The spinless Salpeter equation for two quarks of mass 0.25 GeV in a Song–Lin-type potential

In the continuum in three dimensions (ħ = c = 1, r in GeV⁻¹), H = 2√(p² + 0.0625) + V(r), with V = −0.6/√r + 0.5√r. Bound the lowest level E for ℓ = 0, 1 and 2. Gaps are relative to the kinetic energy, without the rest mass.

Bounds are rounded outwards (lower ones down, upper ones up). Gaps and other percentages come from the printed numbers.

Two local substitutes for the root give lower bounds. One is Herbst's inequality, which in the sector ℓ is |p| ≥ C/r with C = 2Γ(ℓ/2 + 1)²/Γ(ℓ/2 + ½)². It's applied after √(p² + 0.0625) ≥ s|p| + 0.25√(1 − s²) for any s in [0, 1]. The other uses that the square root is operator monotone: for any φ(r), 0.0625 + p² ≥ M = 0.0625 + φ′ + (2ℓ + 2)φ/r − φ², so H ≥ V + 2√M if M ≥ 0. From above, the root lies below each tangent (0.0625 + p² + μ²)/(2μ), which gives a Schrödinger operator, and Ritz's method can take it exactly in momentum space. All bounds are proved in interval arithmetic. Brackets show the gap to the best bound on the other side.

For ℓ = 0, where the kinetic energy is about 0.427 (uncertified):
- With C = 2/π and s = 0.82, V + 1.64C/r ≥ 0.8032, with its minimum at r ≈ 1.9, and the mass adds about 0.2862, so E ≥ 1.089 (82%).
- φ = 4/(10 + r) gives M = 0.0625 + 8/(r(10 + r)) − 20/(10 + r)² and E ≥ 1.284 (36%), tightest at r ≈ 2.5.
- φ = 18/(10 + r) − 8.37/(5 + r) gives M = 0.0625 − 16.74/(r(5 + r)) + 36/(r(10 + r)) − 61.6869/(5 + r)² + 301.32/((10 + r)(5 + r)) − 342/(10 + r)² and E ≥ 1.407 (7.1%), tightest at r ≈ 0.68 and 3.7.
- The best φ solves a Klein–Gordon problem: a validated node count shows 0.0625 + p² ≥ max(1.415 − V, 0)²/4, so E ≥ 1.415 (5.2%).
- The nonrelativistic tangent μ = 0.25 adds 0.5 to the level of p²/0.25 + V, at most 1.0925, so E ≤ 1.593 (42%).
- The tangent μ = 0.46 adds about 0.5959 to the level of p²/0.46 + V, at most 0.8921, so E ≤ 1.488 (17%).
- The radial function e^(−0.44r) has ⟨V⟩ = 1083√22 √π/17600 ≈ 0.5116 and ⟨p²⟩ = 0.1936, so Jensen's inequality would put its kinetic term below 1.0122. Its momentum density, ∝ p²/(p² + 0.1936)⁴, gives about 0.9279, so E ≤ 1.440 (5.9%).
- Polynomials of 4, 6 and 8 terms times e^(−0.8r) give E ≤ 1.43749, 1.43723 and 1.43722 (1.1 s).
So 1.415 ≤ E ≤ 1.43722, a gap of 5.2%. The last Ritz step gained under 0.1% of that.

For ℓ = 1, where the kinetic energy is about 0.482 (uncertified):
- With C = π/2 and s = 0.85, V + 1.7C/r ≥ 1.3674, with its minimum at r ≈ 4.1, and the mass adds about 0.2634, so E ≥ 1.630 (45%).
- φ = 10/(20 + r) gives M = 0.0625 + 40/(r(20 + r)) − 110/(20 + r)² and E ≥ 1.758 (18%), tightest at r ≈ 5.0.
- φ = 3.4/(20 + r) + 0.0826r e^(−0.1r) gives M = 0.0625 + 0.413e^(−0.1r) − 0.00826r e^(−0.1r) − 0.00682276r²e^(−0.2r) + 13.6/(r(20 + r)) − 0.56168r e^(−0.1r)/(20 + r) − 14.96/(20 + r)² and E ≥ 1.832 (2.6%), tightest at r ≈ 3.0 and 6.8.
- The best φ gives E ≥ 1.8355 (1.9%).
- The nonrelativistic tangent μ = 0.25 adds 0.5 to the level of p²/0.25 + V, at most 1.51660, so E ≤ 2.0166 (38%).
- The tangent μ = 0.49 adds about 0.61755 to the level of p²/0.49 + V, at most 1.26307, so E ≤ 1.8807 (9.4%).
- The radial function r e^(−0.46r) has ⟨V⟩ = 5943√23 √π/58880 ≈ 0.85798 and ⟨p²⟩ = 0.2116, so Jensen's inequality would put its kinetic term below 1.04710. Its momentum density, ∝ p⁴/(p² + 0.2116)⁶, gives about 0.98958, so E ≤ 1.8476 (2.5%).
- Polynomials of 4, 6 and 8 terms times r e^(−0.6r) give E ≤ 1.844567, 1.844556 and 1.844556 (1.2 s).
So 1.8355 ≤ E ≤ 1.844556, a gap of 1.9%. The last Ritz step gained under 0.1% of that.

For ℓ = 2, where the kinetic energy is about 0.536 (uncertified):
- With C = 8/π and s = 0.87, V + 1.74C/r ≥ 1.7182, with its minimum at r ≈ 6.0, and the mass adds about 0.2465, so E ≥ 1.964 (30%).
- φ = 11/(20 + r) gives M = 0.0625 + 66/(r(20 + r)) − 132/(20 + r)² and E ≥ 2.054 (13%), tightest at r ≈ 6.5.
- φ = 16/(20 + r) − 0.695e^(−0.2r) gives M = 0.0625 − 4.17e^(−0.2r)/r + 0.139e^(−0.2r) − 0.483025e^(−0.4r) + 96/(r(20 + r)) + 22.24e^(−0.2r)/(20 + r) − 272/(20 + r)² and E ≥ 2.112 (2.5%), tightest at r ≈ 7.3.
- The best φ gives E ≥ 2.1203 (0.99%).
- The nonrelativistic tangent μ = 0.25 adds 0.5 to the level of p²/0.25 + V, at most 1.82081, so E ≤ 2.3209 (37%).
- The tangent μ = 0.52 adds about 0.64019 to the level of p²/0.52 + V, at most 1.51499, so E ≤ 2.1552 (6.5%).
- The radial function r² e^(−0.48r) has ⟨V⟩ ≈ 1.091221 and ⟨p²⟩ = 0.2304, so Jensen's inequality would put its kinetic term below 1.08241. Its momentum density, ∝ p⁶/(p² + 0.2304)⁸, gives about 1.037284, so E ≤ 2.1286 (1.5%).
- Polynomials of 4, 6 and 8 terms times r² e^(−0.5r) give E ≤ 2.125632, 2.125628 and 2.125626 (1.4 s).
So 2.1203 ≤ E ≤ 2.125626, a gap of 0.99%. The last Ritz step gained under 0.1% of that.

The step from ℓ = 0 to ℓ = 1 is therefore between 0.398 and 0.430 GeV.